Weighted clusters for the spin-1/2 XY model in a field on the stacked triangular lattice, J = (1, 0.4), Δ = 0, h = 1.2

Spins 1/2 sit on the infinite stacked triangular lattice (identical layers directly above each other). Its 3D cell has one site (A), and A(1,0,0) is A shifted by (1,0,0) cells. Each cell's four bonds form two symmetry classes:
class 1, J₁ = 1: A–A(1,0,0), A–A(0,1,0), A–A(1,−1,0) (in a layer, making sheets)
class 2, J₂ = 0.4: A–A(0,0,1) (between layers, making chains)
H = Σ J (SˣᵢSˣⱼ + SʸᵢSʸⱼ + Δ SᶻᵢSᶻⱼ) − h Σ Sᶻᵢ counts each bond once, with Δ = 0, h = 1.2 and ħ = 1. Bound the ground-state energy per site, e.

Bounds are rounded outwards (lower ones down, upper ones up), and a tiny safety margin can shift even round values. Unless stated otherwise, gaps and percentages come from the printed numbers.

Let t₁, t₂ be the means of ⟨SˣSˣ + SʸSʸ⟩ over each class, z₁, z₂ those of ⟨SᶻSᶻ⟩ over each class and m that of ⟨Sᶻ⟩ over the sites. Then e = 3t₁ + 0.4 t₂ − 1.2 m. Let each bond take the field (3/17)|J| from each end. One bond splits by its total Sᶻ, with levels −0.5, 0.5, −3/17, 3/17 in class 1; −0.2, 0.2, −6/85, 6/85 in class 2. Term by term, e ≥ −3 × 0.5 − 0.2 = −1.7000.

Any state bounds e from above. These repeat a unit along the given cell vectors, perhaps with commuting or disjoint gates on top, so that interval arithmetic can evaluate them on the infinite lattice.
optimized unit | repeated by | e ≤
six unentangled spins | (2,−1,0) (1,1,0) (0,0,2) | −0.6644
six spins with 24 commuting gates exp(−iθSᶻSᶻ), one a bond, in local axes | (2,−1,0) (1,1,0) (0,0,2) | −0.6717
one 6-site cluster | (2,−1,0) (1,1,0) (0,0,2) | −0.6668
one 6-site cluster joined by two 3-site gates | (2,−1,0) (1,1,0) (0,0,2) | −0.6697

For Anderson's cluster bound, spread one cell's total couplings, 3 for t₁, 0.4 for t₂, 0 for z₁, 0 for z₂ and −1.2 for m, over the matching terms in a cluster, to make an operator W. Averaged over its symmetry copies, ⟨W⟩ = e in the ground state, so e ≥ λ for its lowest eigenvalue λ. The weights can be tuned, and other terms added with weights that cancel over equivalent places, since neither changes that average. These are six of 39 clusters tried with tuned weights, each the best trade-off of bound and simplicity in its size range, except V, picked as a weaker contrast:
I, a class-2 bond with three of its 14 neighbours: A, A(0,0,1), A(−1,0,0), A(0,−1,0), A(−1,1,0)
II, a class-2 bond with five of its 14 neighbours: A, A(0,0,1), A(−1,0,0), A(0,−1,0), A(−1,1,0), A(0,1,0), A(1,−1,0)
III, A with its eight neighbours: A, A(0,0,1), A(0,0,−1), A(1,0,0), A(−1,0,0), A(0,1,0), A(0,−1,0), A(1,−1,0), A(−1,1,0)
IV, a class-1 bond with ten of its twelve neighbours: A, A(1,0,0), A(0,1,0), A(1,−1,0), A(0,−1,0), A(1,1,0), A(−1,1,0), A(2,−1,0), A(0,0,1), A(0,0,−1), A(1,0,1), A(1,0,−1)
V, a class-1 triangle with nine of its 15 neighbours: A, A(1,0,0), A(0,1,0), A(1,1,0), A(1,−1,0), A(−1,1,0), A(0,0,1), A(0,0,−1), A(1,0,1), A(1,0,−1), A(0,1,1), A(0,1,−1)
VI, a class-2 bond with twelve of its 14 neighbours: A, A(0,0,1), A(1,0,0), A(−1,0,0), A(0,1,0), A(0,−1,0), A(1,−1,0), A(−1,1,0), A(1,0,1), A(−1,0,1), A(0,1,1), A(0,−1,1), A(1,−1,1), A(−1,1,1)

The table has certified lower bounds on e, with the number of free weights in brackets. The gap is from a row's best bound to the best trial state's energy, relative to that energy's magnitude, 0.6717.
cluster | sites | bonds by class | equal weights | tuned weights | added pair terms | added three-site terms | gap | seconds
I | 5 | 5+1 | −0.8965 | −0.7441 (7) | −0.7427 (9) | −0.7407 (19) | 10% | 0.2
II | 7 | 9+1 | −0.8526 | −0.7246 (12) | −0.7235 (20) | −0.7153 (71) | 6.5% | 0.7
III | 9 | 12+2 | −0.8196 | −0.7042 (4) | none free | −0.7035 (8) | 4.7% | 2
IV | 12 | 15+4 | −0.7985 | −0.6978 (11) | −0.6953 (21) | −0.6934 (101) | 3.2% | 13
V | 12 | 15+6 | −0.7428 | −0.7009 (6) | −0.6988 (8) | −0.6972 (43) | 3.8% | 11
VI | 14 | 24+7 | −0.7452 | −0.6944 (5) | −0.6943 (7) | not run | 3.4% | 7
On IV, tuned weights close 79% of the gap from −0.7985, added pair terms 2.0% and added three-site terms 1.5%.

Number the sites of IV from 1 to 12. Each row's terms share its weight evenly.
for | terms | equal weight | mean in a ground state of that W | tuned weight
t₁ | 1–2 | 0.2 | −0.280 | 0.39
t₁ | 1–3, 1–4, 2–3, 2–4 | 0.8 | −0.029 | 1.37
t₁ | 1–5, 1–7, 2–6, 2–8 | 0.8 | −0.059 | 0.62
t₁ | 3–6, 3–7, 4–5, 4–8 | 0.8 | −0.328 | 0.62
t₁ | 9–11, 10–12 | 0.4 | −0.287 | 0
t₂ | 1–9, 1–10, 2–11, 2–12 | 0.4 | −0.237 | 0.4
z₁ | 1–2 | 0 | −0.051 | 0.06
z₁ | 1–3, 1–4, 2–3, 2–4 | 0 | −0.019 | −0.03
z₁ | 1–5, 1–7, 2–6, 2–8 | 0 | 0.018 | 0.09
z₁ | 3–6, 3–7, 4–5, 4–8 | 0 | −0.131 | −0.16
z₁ | 9–11, 10–12 | 0 | −0.038 | 0.04
z₂ | 1–9, 1–10, 2–11, 2–12 | 0 | −0.012 | 0
m | 1, 2 | −0.2 | 0.142 | −0.65
m | 3, 4 | −0.2 | −0.083 | −0.25
m | 5, 6, 7, 8 | −0.4 | 0.267 | −0.15
m | 9, 10, 11, 12 | −0.4 | 0.203 | −0.15
Equal weights let t₁ be −0.328 on 3–6 but −0.029 on the equivalent 1–3. Tuning gives these two terms the weights 0.16 and 0.34, and both means become −0.101 in a mixture of the tuned W's lowest states. For total Sᶻ = 2, 3, 4, 5, 6, W's lowest levels are −0.6853, −0.6979, −0.6981, −0.6744, −0.6000, and no other sector goes below the least of them. With these rounded weights, interval Cholesky factorization proves W ≥ −0.6981, so e ≥ −0.6981. The table's −0.6978 comes from a separate certificate, with the weights tuned to seven decimals.

That optimum still tells apart operators that the lattice makes equivalent. Added terms equalize the sets (a), (b) and (c) in turn, each the best of up to four tried, using five of the ten further free weights.
set | added terms | mean just before its turn | weight
(a) | Sᶻ₁Sᶻ₁₁, Sᶻ₁Sᶻ₁₂, Sᶻ₂Sᶻ₉, Sᶻ₂Sᶻ₁₀ | 0.067 | 0.23
(a) | Sᶻ₃Sᶻ₁₁, Sᶻ₃Sᶻ₁₂, Sᶻ₄Sᶻ₁₁, Sᶻ₄Sᶻ₁₂, Sᶻ₃Sᶻ₉, Sᶻ₄Sᶻ₉, Sᶻ₃Sᶻ₁₀, Sᶻ₄Sᶻ₁₀ | 0.059 | −0.082
(a) | Sᶻ₅Sᶻ₉, Sᶻ₅Sᶻ₁₀, Sᶻ₇Sᶻ₉, Sᶻ₇Sᶻ₁₀, Sᶻ₆Sᶻ₁₁, Sᶻ₈Sᶻ₁₁, Sᶻ₆Sᶻ₁₂, Sᶻ₈Sᶻ₁₂ | 0.054 | −0.148
(b) | SˣSˣ + SʸSʸ on 1–6, 1–8, 2–5, 2–7 | 0.169 | −0.083
(b) | SˣSˣ + SʸSʸ on 3–4 | 0.194 | 0.046
(b) | SˣSˣ + SʸSʸ on 5–7, 6–8 | 0.180 | 0.037
(c) | Sᶻ₃Sᶻ₈, Sᶻ₄Sᶻ₆, Sᶻ₃Sᶻ₅, Sᶻ₄Sᶻ₇ | 0.067 | 0.046
(c) | Sᶻ₅Sᶻ₈, Sᶻ₆Sᶻ₇ | 0.049 | −0.046
The 16 earlier weights are now 0.31, 1.314, 0.691, 0.683, 0.002, 0.4, 0.178, −0.044, 0.127, −0.285, 0.024, 0, −0.825, −0.165, −0.08, −0.13. With this rounding, W ≥ −0.6957, so e ≥ −0.6957, a gain of 0.0024. With unrounded weights, the three steps bring 45%, 34% and 21% of the gain. The table's −0.6953 comes from a separate certificate, with all 21 free weights tuned to seven decimals.

The best lower bound is the table's entry for IV with added three-site terms, whose certificate isn't printed. So −0.6934 ≤ e ≤ −0.6717, which is 0.0073 to 0.0290 below the unentangled state's −0.6644. Diagonalizing 16 sites with periods (2,−2,−1) (1,2,−1) (1,0,2) gives an uncertified −0.6387, which the upper bound rules out for the infinite lattice.
uncertified mean | optimum of cluster IV | best trial state | difference × coefficient in e
t₁ | −0.0978 | −0.0824 | 0.0462
t₂ | −0.1870 | −0.1603 | 0.0107
z₁ | 0.0527 | 0.0824 | 0.0000
z₂ | 0.0587 | 0.0850 | 0.0000
m | 0.2712 | 0.3004 | −0.0350
The last column adds up to 0.0219, which differs from cluster IV's gap of 0.0217 as its optimum's means are only approximate.

Retuning cluster IV, without added terms, at other values of h gives these bounds, beside some of its uncertified means:
h | e ≥ | m
0.45 | −0.5602 | 0.08
0.7 | −0.5910 | 0.17
0.95 | −0.6365 | 0.22
1.45 | −0.7753 | 0.33
1.7 | −0.8667 | 0.42
2.2 | −1.1001 | 0.50
Used as a trial state at another h, the original ground state has energy e + (−m)(h − 1.2), which can't be below that row's bound. Since e ≤ −0.6717, h = 1.7 gives m ≤ (−0.8667 + 0.6717)/(−0.5) ≤ 0.390 and h = 0.7 gives m ≥ (−0.5910 + 0.6717)/0.5 ≥ 0.161.